# A lower bound for every wave function made of electron pairs in fixed orbitals: 4 electrons in 4 orbitals of dihydroxycarbene

Dihydroxycarbene (CH₂O₂, SMILES O[C]O, with its heavy atoms numbered from the left). Bond lengths in Å: O3–H5 0.99. We keep 4 electrons in 4 localized RHF/6-31G* orbitals, and freeze the other 20. Filled in the mean field: 1 = σ(O3–H5), 2 = p(O3). Empty: 3 = p(C), 4 = σ*(O3–H5).

H = Σ h_pq E_pq + ½ Σ (pq|rs) (E_pq E_rs − δ_qr E_ps), where E_pq = a†_p↑ a_q↑ + a†_p↓ a_q↓. It is defined by these rounded integrals, in units of 10 millihartree, with h_pq = h_qp and (pq|rs) = (qp|rs) = (rs|pq). Any others are zero.
h11 = −297, h22 = −247, h33 = −120, h44 = −177, h14 = −39, h23 = 32
(11|11) = 82, (11|22) = 61, (11|33) = 34, (11|44) = 70, (22|22) = 71, (22|33) = 41, (22|44) = 53, (33|33) = 57, (33|44) = 31, (44|44) = 67
(12|12) = 5, (13|13) = 1, (14|14) = 18, (23|23) = 7, (24|24) = 2, (34|34) = 1
(11|14) = 9, (11|23) = −11, (22|14) = 16, (22|23) = −12, (33|14) = 6, (33|23) = 5, (44|14) = 2, (44|23) = −9
(12|13) = −2, (12|24) = 3, (12|34) = −1, (13|24) = −1, (14|23) = −5, (24|34) = −1

Proved bounds are rounded outwards, the gaps between them come from the printed numbers, and a number after “at most” is rounded up. Means, estimates and other approximate numbers below are rounded one at a time, so a list of them can miss its exact total in the last digit, and one that shows as zero may just be small.

Let E be the lowest energy of 4 electrons among states in which each of these orbitals is either empty or doubly occupied (seniority zero). They include perfect pairing, the antisymmetrized geminal power and pair coupled cluster in these orbitals, so a lower bound on E limits the expectation value of H in any of those wave functions.

## Pairs as hard-core bosons

Let b_p = a_p↓ a_p↑ and N_p = b_p†b_p, which is 0 or 1. The b of different orbitals commute, and b_p b_p† = 1 − N_p. On these states
H = Σ_p (2 h_pp + (pp|pp)) N_p + Σ_{p<q} (4 (pp|qq) − 2 K_pq) N_p N_q + Σ_{p<q} K_pq (b_p†b_q + b_q†b_p),
with K_pq = (pq|pq). Count departures from the mean-field state Φ by x_i = 1 − N_i for its filled orbitals and x_a = N_a for its empty ones. Then the first two sums are
D = −701 + 278 x1 + 189 x2 + 101 x3 + 165 x4 + 234 x1x2 − 134 x1x3 − 244 x1x4 − 150 x2x3 − 208 x2x4 + 122 x3x4

## A trial state

Moving a pair from i to a raises D by some Δ. If that were the only excitation, it would have the amplitude −t, with t = K/(Δ/2 + √(Δ²/4 + K²)), and would lower the energy by K t. These are the main ones.

| i → a | K | Δ | t | K t |
| --- | --- | --- | --- | --- |
| 1 → 3 | 1 | 245 | 0.004 | 0.00 |
| 1 → 4 | 18 | 199 | 0.090 | 1.62 |
| 2 → 3 | 7 | 140 | 0.050 | 0.35 |
| 2 → 4 | 2 | 146 | 0.014 | 0.03 |

Tuning the amplitudes numerically for the lowest energy gives
ψ = exp(−0.09 b4†b1 − 0.05 b3†b2 − 0.01 b4†b2) Φ.
Summing exactly over its 5 configurations gives ⟨x⟩ ≈ (0.008, 0.003, 0.002, 0.008). D has the mean −699.03 and the hops −3.94, both rounded up, so E ≤ −702.97.

## A nearly linear bound on D

The squares will need a positive multiple of each x, so first get rid of most of D's products. They are large, but they are nearly those of the square of the total charge. With y_i = −x_i and y_a = x_a, the sum Σ y is zero, so we may subtract (Σ λ_p y_p)(Σ y). That takes λ_p + λ_q from the coefficient of each y_p y_q, and λ_p from that of x_p, as x² = x. If every y_p y_q had the same coefficient, taking each λ to be half of it would remove them all. In general we tune the λ numerically for the best final bound, together with the bounds on the products that remain. That tuning allows the square of any combination of the b, or of the b†, and not only the simpler squares in the next section. Tuning the λ, with general squares and nothing rounded, reaches a lower bound of about −702.98 (computed, not proved). With
λ = (122, 112, 19, 103),
D = −701 + 156 x1 + 77 x2 + 82 x3 + 62 x4 + 7 x1x3 − 19 x1x4 − 19 x2x3 + 7 x2x4
Keep each positive product k_ia x_i x_a whose filled and empty orbitals are joined by a hop, and drop the other positive products. Bound each negative one by its own x, using x_p (1 − x_q) ≥ 0:
−19 x1x4 ≥ −19 x1, −19 x2x3 ≥ −19 x3
That leaves
D ≥ −701 + 137 x1 + 77 x2 + 63 x3 + 62 x4 + 7 x1x3 + 7 x2x4

## Squares that vanish to first order

To first order in its amplitudes, a state like ψ is annihilated by B_i = b_i† + Σ_a t_ia b_a† and by B_a = b_a + Σ_i t_ia b_i. Subtract Σ z_p B_p†B_p from H. Subtract the square of b_i†b_a + t_ia too, with the weight k_ia, which uses up a kept product and costs k_ia t_ia². That removes the hop between i and a exactly if t_ia = K_ia/(z_i + z_a + k_ia). The squares of the B also contain z_p x_p + r_p (1 − x_p), where r_p = Σ_q z_q t_pq², which we round up, and the r are what lowers the bound. A hop c between two filled or two empty orbitals becomes a square when |c| (x_p + x_q) is added, so that is taken from the x too. The z should be as large as all this allows. Subtracting μ Σ y trades the filled orbitals' coefficients against the empty ones'. The numerically tuned value μ = −5 leaves room for
z = (127.6, 67.2, 67.2, 67.1)
B1 = b1† + (1/201.8) b3† + (18/194.7) b4†
B2 = b2† + (7/134.4) b3† + (2/141.3) b4†
B3 = b3 + (1/201.8) b1 + (7/134.4) b2
B4 = b4 + (18/194.7) b1 + (2/141.3) b2

The squares' cross terms also change the hops between two filled or two empty orbitals, to c = K_pq − Σ_s z_s t_ps t_qs. The table below adds up their unrounded sizes for each orbital, and rounds up. The c are about
4.89 for 1–2, 0.89 for 3–4

| orbital | coefficient of x, with μ | z | r | sizes of its leftover hops | what is left |
| --- | --- | --- | --- | --- | --- |
| 1 | 132 | 127.6 | 0.576 | 4.9 | 0.076 |
| 2 | 72 | 67.2 | 0.196 | 4.9 | 0.096 |
| 3 | 68 | 67.2 | 0.186 | 0.9 | 0.086 |
| 4 | 67 | 67.1 | 1.105 | 0.9 | 0.105 |

No leftover is negative. The terms k t² add up to at most 0.002. Hence E ≥ −701 − 0.576 − 0.196 − 0.186 − 1.105 − 0.002 = −703.065.

The lower bound is at most 0.10 below the upper bound. Evaluating each nonnegative part in ψ shows where that slack lies.

| part | slack |
| --- | --- |
| the squares for the filled orbitals | 0.01 |
| the squares for the empty orbitals | 0.00 |
| the squares for the leftover hops | 0.07 |
| the squares of the b_i†b_a + t | 0.00 |
| the products that were dropped or bounded | 0.00 |
| the leftover terms in x, and rounding | 0.01 |
| rounding of the total and of the rows above | 0.01 |

## Putting the other hops to work

A hop K between two filled or two empty orbitals was paid for by the plain square of b_p + b_q or its adjoint, which doesn't vanish on ψ. Use the square of B_p + B_q instead. It pays for part of the main hops as well, and should win back up to about K Σ_s (t_ps + t_qs)².

| hop | K | estimated gain |
| --- | --- | --- |
| 1–2 | 5 | 0.07 |
| 3–4 | 1 | 0.01 |

Do this for 1–2 and 3–4. So subtract Σ Z_pq B_p†B_q, where the matrix Z has z on its diagonal and these K off it, and is positive definite. The amplitudes must now solve Σ_j Z_ij t_ja + Σ_b t_ib Z_ba + k_ia t_ia = K_ia, and r_p = Σ t_pq Z_qs t_sp. With μ = −7, take
z = (130.4, 70, 70, 69.9)
B1 = b1† + 0.0032 b3† + 0.0896 b4†
B2 = b2† + 0.0498 b3† + 0.0102 b4†
B3 = b3 + 0.0032 b1 + 0.0498 b2
B4 = b4 + 0.0896 b1 + 0.0102 b2

The squares' cross terms also change the hops between two filled or two empty orbitals, to c = K_pq − Z_pq − Σ t_ps Z_su t_uq. The table below adds up their unrounded sizes for each orbital, and rounds up. The c are about
−0.08 for 1–2, −0.10 for 3–4

| orbital | coefficient of x, with μ | z | r | sizes of its leftover hops | what is left |
| --- | --- | --- | --- | --- | --- |
| 1 | 130 | 130.4 | 0.563 | 0.08 | 0.083 |
| 2 | 70 | 70 | 0.182 | 0.08 | 0.102 |
| 3 | 70 | 70 | 0.177 | 0.1 | 0.077 |
| 4 | 69 | 69.9 | 1.064 | 0.1 | 0.064 |

No leftover is negative. Rounding the amplitudes leaves hops between filled and empty orbitals whose sizes add up to at most 0.009. The terms k t² add up to at most 0.001. Hence E ≥ −701 − 0.563 − 0.182 − 0.177 − 1.064 − 0.009 − 0.001 = −702.996.

The lower bound is at most 0.03 below the upper bound. Evaluating each nonnegative part in ψ shows where that slack lies.

| part | slack |
| --- | --- |
| the squares for the filled orbitals | 0.00 |
| the squares for the empty orbitals | 0.00 |
| the squares for the leftover hops | 0.00 |
| the squares of the b_i†b_a + t | 0.00 |
| the products that were dropped or bounded | 0.00 |
| the leftover terms in x, and rounding | 0.01 |
| rounding of the total and of the rows above | 0.02 |

## Is the true ground state paired?

Now allow any state, and let E′ be the lowest energy of all. Diagonalizing numerically gives E′ ≈ −703.441. That is below the lower bound on E, which suggests that the answer is no, but isn't a proof.

H is small enough to diagonalize numerically, so we use the ground state and its energy to choose a short trial state, allowing up to six configurations and 20 determinants in all. For an upper bound, mix these configurations, where |2200⟩ means a†_1↑ a†_1↓ a†_2↑ a†_2↓ acting on the vacuum, and so on:
φ1 = |2200⟩
φ2 = |0202⟩
φ3 = |↑↑↓↓⟩ − 2|↑↓↑↓⟩ + |↑↓↓↑⟩ + |↓↑↑↓⟩ − 2|↓↑↓↑⟩ + |↓↓↑↑⟩
φ4 = |2020⟩
The determinant |2200⟩ has the energy −2·297 − 2·247 + 82 + 71 + 4·61 − 2·5 = −701. By the Slater–Condon rules, the lower triangle of ⟨φi|H + 701|φj⟩ is
φ1: 0
φ2: 18, 199
φ3: −30, −24, 1950
φ4: 7, 0, −24, 140
Take ψ′ = 100 φ1 − 9 φ2 + φ3 − 5 φ4. Then ⟨ψ′|H + 701|ψ′⟩ = −23159 and ⟨ψ′|ψ′⟩ = 10118, so E′ ≤ −701 − 23159/10118 ≤ −703.28.

That is below the bound on E, so every paired wave function in these orbitals misses the true energy by at least 0.28.

## Result

So, rounding outwards, −703.00 ≤ E ≤ −702.97 is proved for this Hamiltonian. The window is 0.03 wide (about 0.30 millihartree), against the 1.97 by which the upper bound lies below the mean-field determinant. Diagonalizing in floating point gives E ≈ −702.98, which isn't part of the proof.